Where Temple's bound loses for ¹A₁′, ³A₂″ and ³E′ in He₆¹⁰⁺ (centred trigonal bipyramid, R = 1.25 bohr)

Two electrons move in the continuum around fixed nuclei: He(2) and He(3) are the poles of a trigonal bipyramid and He(4), He(5) and He(6) its equator, all at a distance R from He(1) at its centre, where R = 1.25. In atomic units Ĥ = h₁ + h₂ + 1/r₁₂, with h = −∇²/2 − 2/r_He(1) − 2/r_He(2) − 2/r_He(3) − 2/r_He(4) − 2/r_He(5) − 2/r_He(6). Energies omit the nuclear repulsion, 5·4/1.25 + 6·4/1.7678 + 3·4/2.1651 + 4/2.5 ≈ 36.719. The point group is D3h, with He(1) at (0, 0, 0), He(2) at (0, 0, 1.25) and He(4) at (1.25, 0, 0) and the others placed by symmetry. In each of the sectors ¹A₁′ (totally symmetric), ³A₂″ (transforming like z) and ³E′ (transforming like x), the levels are E₀ ≤ E₁ ≤ …, with each multiplet counted once. How is a trial function's residual spread over kinetic energy, and what does weighting it gain?

Bounds are rounded outwards (lower ones and ρ down, upper ones up), and gaps and percentages come from the printed numbers. Gaps, w and w·m are rounded up, and shares of ‖r‖² down.

Certified lower bounds on the levels of h include −9.995 (1a₁′), −7.959 (1a₂″), −7.778 (1e′), −7.040 (2a₁′), −6.841 (3a₁′), −5.673 (2e′) and −4.839 (2a₂″). Their sums bound the levels of Ĥ, as the repulsion is positive. Bazley's projection, 1/r₁₂ ≥ (Q r₁₂ Q)⁻¹ with Q spanned by the pairs of 29 orbitals, restores part of it:

sector | some low configurations without repulsion | Bazley's E₀ ≥ | Bazley's E₁ ≥
¹A₁′ | (1a₁′)² −19.990, 1a₁′ 2a₁′ −17.035, 1a₁′ 3a₁′ −16.836 | −18.855 | −16.294
³A₂″ | 1a₁′ 1a₂″ −17.954, 1a₂″ 2a₁′ −14.999, 1a₁′ 2a₂″ −14.834 | −17.238 | −14.483
³E′ | 1a₁′ 1e′ −17.773, 1a₁′ 2e′ −15.668, 1e′ 2a₁′ −14.818 | −17.054 | −14.976

For a normalized ψ of K symmetrized correlated Gaussians, λ = ⟨Ĥ⟩ is an upper bound and r = (Ĥ − λ)ψ is the residual. If λ < ρ ≤ E₁, then (Ĥ − E₀)(Ĥ − ρ) ≥ 0, which gives Temple's E₀ ≥ λ − ‖r‖²/(ρ − λ). Even with half its kinetic energy, h is certified to stay above −13.2. So with T the electrons' kinetic energy and any s > 0, Ĥ + c ≥ (T + s)/2 for c = 26.4 + s/2. Dividing the product by Ĥ + c discounts the residual's short wavelengths, and gives the weighted bound E₀ ≥ λ − μ(ρ + c)/(ρ − λ) for a certified μ ≥ 2⟨r|(T + s)⁻¹|r⟩. Both norms are rounded up far enough to cover the rounding of λ.

Both norms come from m(t) = ⟨r|exp(−tT)|r⟩, in which kinetic energies above about 1/t are damped: ‖r‖² = m(0), and μ must be at least 2∫exp(−st)m(t)dt over t > 0. That integrand is convex, so trapezoids overestimate it, and any μ ≥ Σ w·m will do. The weight w is exp(−st) times the lengths of the intervals beside t, with 2/s for the unbounded one. Each sector's first table has m for several bases, and that sum for the largest, all rounded up. Its second compares some smaller bases' gaps with their error, estimated by the height δ of their λ above the best one.

¹A₁′ has ρ = −16.294, s = 5 and c = 28.9:

t | m, K = 8 | m, K = 32 | m, K = 128 | w | w·m
0 | 5.38 | 1.93 | 0.364 | 2.00×10⁻⁵ | 7.28×10⁻⁶
2×10⁻⁵ | not computed | not computed | 0.0325 | 0.000100 | 3.25×10⁻⁶
0.0001 | not computed | 0.595 | 0.0122 | 0.000480 | 5.86×10⁻⁶
0.0005 | 2.43 | 0.212 | 0.00388 | 0.00190 | 7.38×10⁻⁶
0.002 | 1.24 | 0.0855 | 0.00129 | 0.00941 | 1.22×10⁻⁵
0.01 | 0.457 | 0.0247 | 0.000303 | 0.0457 | 1.39×10⁻⁵
0.05 | 0.111 | 0.00412 | 4.28×10⁻⁵ | 0.148 | 6.34×10⁻⁶
0.2 | 0.00993 | 0.000460 | 4.24×10⁻⁶ | 0.203 | 8.61×10⁻⁷

The sum is at most 5.71×10⁻⁵. With μ = 5.71×10⁻⁵ and λ = −18.773128 the gap is 5.71×10⁻⁵·12.606/2.479128 ≤ 0.000291, against Temple's 0.364/2.479128 ≤ 0.147. So E₀ ∈ [−18.773419, −18.773128].

K | λ | δ | ‖r‖² | μ | Temple gap/δ | weighted gap/δ
2 | −18.486 | 0.287 | 9.91 | 0.352 | 16 | 7.1
4 | −18.677 | 0.0961 | 9.35 | 0.193 | 41 | 11
8 | −18.742 | 0.0311 | 5.38 | 0.0585 | 71 | 9.7
16 | −18.7645 | 0.00863 | 3.50 | 0.0193 | 164 | 11
32 | −18.7716 | 0.00153 | 1.93 | 0.00353 | 509 | 12

³A₂″ has ρ = −14.483, s = 5 and c = 28.9:

t | m, K = 8 | m, K = 32 | m, K = 128 | w | w·m
0 | 6.65 | 1.66 | 0.325 | 2.00×10⁻⁵ | 6.50×10⁻⁶
2×10⁻⁵ | not computed | not computed | 0.0230 | 0.000100 | 2.30×10⁻⁶
0.0001 | not computed | 0.425 | 0.00764 | 0.000480 | 3.67×10⁻⁶
0.0005 | 3.56 | 0.153 | 0.00254 | 0.00190 | 4.83×10⁻⁶
0.002 | 1.78 | 0.0633 | 0.000925 | 0.00941 | 8.71×10⁻⁶
0.01 | 0.405 | 0.0180 | 0.000261 | 0.0457 | 1.20×10⁻⁵
0.05 | 0.0921 | 0.00328 | 4.25×10⁻⁵ | 0.148 | 6.29×10⁻⁶
0.2 | 0.0118 | 0.000347 | 3.86×10⁻⁶ | 0.203 | 7.84×10⁻⁷

The sum is at most 4.51×10⁻⁵. With μ = 4.51×10⁻⁵ and λ = −17.215741 the gap is 4.51×10⁻⁵·14.417/2.732741 ≤ 0.000238, against Temple's 0.325/2.732741 ≤ 0.119. So E₀ ∈ [−17.215979, −17.215741].

K | λ | δ | ‖r‖² | μ | Temple gap/δ | weighted gap/δ
2 | −16.898 | 0.318 | 10.4 | 0.450 | 14 | 8.4
4 | −17.109 | 0.107 | 8.66 | 0.179 | 31 | 9.2
8 | −17.184 | 0.0317 | 6.65 | 0.0616 | 78 | 10
16 | −17.2097 | 0.00604 | 3.01 | 0.0134 | 183 | 12
32 | −17.2146 | 0.00114 | 1.66 | 0.00264 | 533 | 12

³E′ has ρ = −14.976, s = 5 and c = 28.9:

t | m, K = 8 | m, K = 32 | m, K = 128 | w | w·m
0 | 5.73 | 1.79 | 0.438 | 2.00×10⁻⁵ | 8.76×10⁻⁶
2×10⁻⁵ | not computed | not computed | 0.0467 | 0.000100 | 4.67×10⁻⁶
0.0001 | not computed | 0.511 | 0.0140 | 0.000480 | 6.72×10⁻⁶
0.0005 | 2.80 | 0.203 | 0.00473 | 0.00190 | 8.99×10⁻⁶
0.002 | 1.48 | 0.0905 | 0.00185 | 0.00941 | 1.75×10⁻⁵
0.01 | 0.505 | 0.0253 | 0.000575 | 0.0457 | 2.63×10⁻⁵
0.05 | 0.135 | 0.00452 | 0.000107 | 0.148 | 1.59×10⁻⁵
0.2 | 0.0195 | 0.000553 | 1.01×10⁻⁵ | 0.203 | 2.06×10⁻⁶

The sum is at most 9.09×10⁻⁵. With μ = 9.09×10⁻⁵ and λ = −17.024935 the gap is 9.09×10⁻⁵·13.924/2.048935 ≤ 0.000618, against Temple's 0.438/2.048935 ≤ 0.214. So E₀ ∈ [−17.025553, −17.024935].

K | λ | δ | ‖r‖² | μ | Temple gap/δ | weighted gap/δ
1 | −16.480 | 0.545 | 10.8 | 0.689 | 13 | 12
2 | −16.714 | 0.311 | 10.5 | 0.447 | 19 | 12
4 | −16.915 | 0.110 | 8.51 | 0.173 | 40 | 11
8 | −16.982 | 0.0429 | 5.73 | 0.0692 | 67 | 11
32 | −17.0234 | 0.00154 | 1.79 | 0.00360 | 568 | 16

At most 2.72 m(t) of ‖r‖² can lie at kinetic energies T < 1/t, so the rest lies higher. That share is shown for the largest basis, using a lower bound on its ‖r‖². The table also gives the factors by which the error and the two norms fall as K grows, and the enclosure's width relative to the ionization energy (the ion's ground energy, from a separate trial function, less this level's upper bound: −9.992 + 18.773 = 8.781 for ¹A₁′, −9.992 + 17.215 = 7.223 for ³A₂″, −9.992 + 17.024 = 7.032 for ³E′).

sector | share of ‖r‖² | K | δ falls by | μ by | ‖r‖² by | width | seconds for the largest basis
¹A₁′ | 1 − 2.72·0.0325/0.362 ≥ 75% at T > 50000 | 8 → 32 | 20 | 17 | 2.8 | 0.0033% | 87
³A₂″ | 1 − 2.72·0.0230/0.323 ≥ 80% at T > 50000 | 8 → 32 | 28 | 23 | 4.0 | 0.0033% | 92
³E′ | 1 − 2.72·0.0467/0.437 ≥ 70% at T > 50000 | 4 → 32 | 71 | 48 | 4.8 | 0.0088% | 96